Order of two Bloch levels at k = (0, 1, 0) in a base-centred orthorhombic lattice with space group Cmce

A particle in the infinite continuum has H = −∇² + V, with

V = C₁ + 2.5 C₂
C₁ = sin 2y sin z
C₂ = cos x sin y sin 2z

The coordinates are the phases bᵢ·r of the conventional cell's reciprocal basis, so ∇² = ∂x² + 0.75∂y² + 1.25∂z², with energies in units of ħ²b₁²/2m. Reciprocal vectors G = (h, j, l) have integer entries with h + j even, and |G|² = h² + 0.75j² + 1.25l².

At Bloch vector k = (0, 1, 0), sector A is even under (x, y, z) → (−x, y, z), (x + π, −y, z + π) and (x + π, y, −z + π). Sector B is even under (−x, y, z) and (x + π, y, −z + π), and odd under (x + π, −y, z + π). Bound their lowest levels, E_A and E_B, and Δ = E_B − E_A.

Bounds are rounded outwards (lower ones down, upper ones up). Percentages and bounds on Δ come from the printed numbers.

Term by term V ≥ −(1×1 + 2.5×1) = −3.5, and subdividing the cell proves V ≥ v = −2.83.

Sector A has symmetrized waves of kinetic energy 0.75, 2, 2.25, …, of which eleven are needed.

function | kinetic energy t | mean square
f₁ = cos y | 0.75 | 1/2
f₂ = sin y sin z | 2 | 1/4
f₃ = cos x cos z | 2.25 | 1/4
f₄ = cos x cos 2y cos z | 5.25 | 1/8
f₅ = cos y cos 2z | 5.75 | 1/4
f₆ = cos 3y | 6.75 | 1/2
f₇ = sin 3y sin z | 8 | 1/4
f₈ = cos x sin 2y sin 2z | 9 | 1/8
f₉ = cos 3y cos 2z | 11.75 | 1/4
f₁₀ = cos x cos 3z | 12.25 | 1/4
f₁₁ = cos x cos 2y cos 3z | 15.25 | 1/8

C₁f₁ = (1/2) f₂ + (1/2) f₇
C₂f₁ = (1/2) f₈
Vf₁ = 0.5 f₂ + 0.5 f₇ + 1.25 f₈
C₁f₂ = (1/4) f₁ − (1/4) f₅ − (1/4) f₆ + (1/4) f₉
C₂f₂ = (1/4) f₃ − (1/4) f₄ − (1/4) f₁₀ + (1/4) f₁₁
Vf₂ = 0.25 f₁ + 0.625 f₃ − 0.625 f₄ − 0.25 f₅ − 0.25 f₆ + 0.25 f₉ − 0.625 f₁₀ + 0.625 f₁₁

So f₁ has energy θ = 0.75, and squared couplings (after normalization) w₂ = 0.5²/2 = 0.125, w₇ = 0.5²/2 = 0.125 and w₈ = 1.25²/4 = 0.390625. Orthogonal to f₁ and f₂, H ≥ t + v ≥ 2.25 − 2.83 = −0.58. So E = −0.74 is a lower bound if the Schur complement of H − E on f₁ and f₂ is nonnegative. Each other function lowers that by at most the product of its couplings over t + v − E, which leaves 1/2 × [[a, b], [b, c]], with
a = 1.49 − 0.125/5.91 − 0.390625/6.91 ≥ 1.412
c = 1.37 − 0.1953125/0.16 − (25/256)/3.16 − 0.03125/3.66 − 0.0625/4.66 − 0.03125/9.66 − 0.1953125/10.16 − (25/256)/13.16 ≥ 0.066
b = 0.25
As a > 0 and ac ≥ b², E_A ≥ −0.74. From above, f₁ + u f₂ has energy (0.75 + 0.5 u + u²)/(1 + 0.5 u²), and u = −0.37 gives E_A ≤ 0.66.

Sector B starts at t = 0.75, 2, 4.75, …, of which ten are needed.

function | t | mean square
g₁ = sin y | 0.75 | 1/2
g₂ = cos y sin z | 2 | 1/4
g₃ = cos 2x sin y | 4.75 | 1/4
g₄ = cos x sin 2y cos z | 5.25 | 1/8
g₅ = cos x sin 2z | 6 | 1/4
g₆ = cos 3y sin z | 8 | 1/4
g₇ = cos x cos 2y sin 2z | 9 | 1/8
g₈ = cos x sin 2y cos 3z | 15.25 | 1/8
g₉ = sin y cos 4z | 20.75 | 1/4
g₁₀ = cos 2x sin y cos 4z | 24.75 | 1/8

C₁g₁ = (1/2) g₂ − (1/2) g₆
C₂g₁ = (1/2) g₅ − (1/2) g₇
Vg₁ = 0.5 g₂ + 1.25 g₅ − 0.5 g₆ − 1.25 g₇
C₁g₅ = (1/2) g₄ − (1/2) g₈
C₂g₅ = (1/4) g₁ + (1/4) g₃ − (1/4) g₉ − (1/4) g₁₀
Vg₅ = 0.625 g₁ + 0.625 g₃ + 0.5 g₄ − 0.5 g₈ − 0.625 g₉ − 0.625 g₁₀

Here θ = 0.75, and w₂ = 0.5²/2 = 0.125, w₅ = 1.25²/2 = 0.78125, w₆ = 0.5²/2 = 0.125 and w₇ = 1.25²/4 = 0.390625. Keeping g₁ and g₅, with E = −0.92 below 2 − 2.83:
a = 1.67 − 0.125/0.09 − 0.125/6.09 − 0.390625/7.09 ≥ 0.205
c = 3.46 − 0.1953125/2.84 − 0.0625/3.34 − 0.0625/13.34 − 0.1953125/18.84 − (25/256)/22.84 ≥ 3.353
b = 0.625
As a > 0 and ac ≥ b², E_B ≥ −0.92. From above, g₁ + u g₅ has energy (0.75 + 1.25 u + 3 u²)/(1 + 0.5 u²), and u = −0.23 gives E_B ≤ 0.61.

So far −1.58 ≤ Δ ≤ 1.35, which leaves the order open. Now let P project on a sector's n functions of least kinetic energy, listed above or not. Ritz's upper bound ignores the rest. Schur's lower bound keeps the couplings to them, but lowers V to −2.83 among them. Aronszajn's lowers W = V + 2.83 ≥ 0 to WP(PWP)⁻¹PW, and also bounds the second level, which Temple's inequality needs.

sector | n | Ritz (upper) | Schur | Aronszajn | Temple | (upper − best lower)/splitting | time
A | 1 | 0.75 | −0.91 | −0.87 | no bound | 1484% | 4 ms
A | 3 | 0.64 | 0.51 | 0.52 | −0.22 | 110% | 4 ms
A | 7 | 0.64 | 0.52 | 0.53 | −0.13 | 101% | 5 ms
A | 16 | 0.5650 | 0.5565 | 0.5570 | 0.4742 | 7.3% | 5 ms
A | 36 | 0.55872 | 0.55848 | 0.55849 | 0.55274 | 0.21% | 7 ms
A | 80 | 0.55851173 | 0.55851132 | 0.55851132 | 0.55849230 | 0.00038% | 14 ms
B | 1 | 0.75 | −0.92 | −0.87 | no bound | 1484% | 5 ms
B | 3 | 0.66 | 0.29 | 0.34 | −0.53 | 293% | 5 ms
B | 7 | 0.515 | 0.416 | 0.422 | 0.124 | 85% | 5 ms
B | 16 | 0.4532 | 0.4485 | 0.4487 | 0.4101 | 4.1% | 6 ms
B | 36 | 0.44982 | 0.44925 | 0.44927 | 0.44173 | 0.50% | 8 ms
B | 80 | 0.4493229 | 0.4493205 | 0.4493206 | 0.4492593 | 0.0021% | 17 ms
B | 176 | 0.44932073 | 0.44932072 | 0.44932072 | 0.44932067 | 9.2×10⁻⁶% | 50 ms

Hence −0.10919101 ≤ Δ ≤ −0.10919059, and B is lower. Among all the levels at this k (uncertified), E_A is band 2 and E_B is band 1.

First-order perturbation theory gives Δ = 0, missing the splitting. Second order gives 0.75 − 0.125/1.25 − 0.125/7.25 − 0.390625/8.25 ≈ 0.5854 for A, which is provably too high, by about 25% of |Δ|. For B it gives 0.75 − 0.125/1.25 − 0.78125/5.25 − 0.125/7.25 − 0.390625/8.25 ≈ 0.4366, which is provably too low, by about 12% of |Δ|.

Against E_B ≈ 0.4493, at n = 7 the Ritz value, 0.5144, is 0.0651 too high and the Schur bound, 0.4168, is 0.0325 too low. The omitted part of the state has mean kinetic energy 8.9 and mean potential −0.2 (uncertified), where the bound assumes −2.83. Giving every omitted function the least of their kinetic energies, 6.75, makes the Schur bound 0.3574, which multiplies its error by 2.8. Using the floor −3.5 instead makes the Schur bound 0.4034, which multiplies its error by 1.4.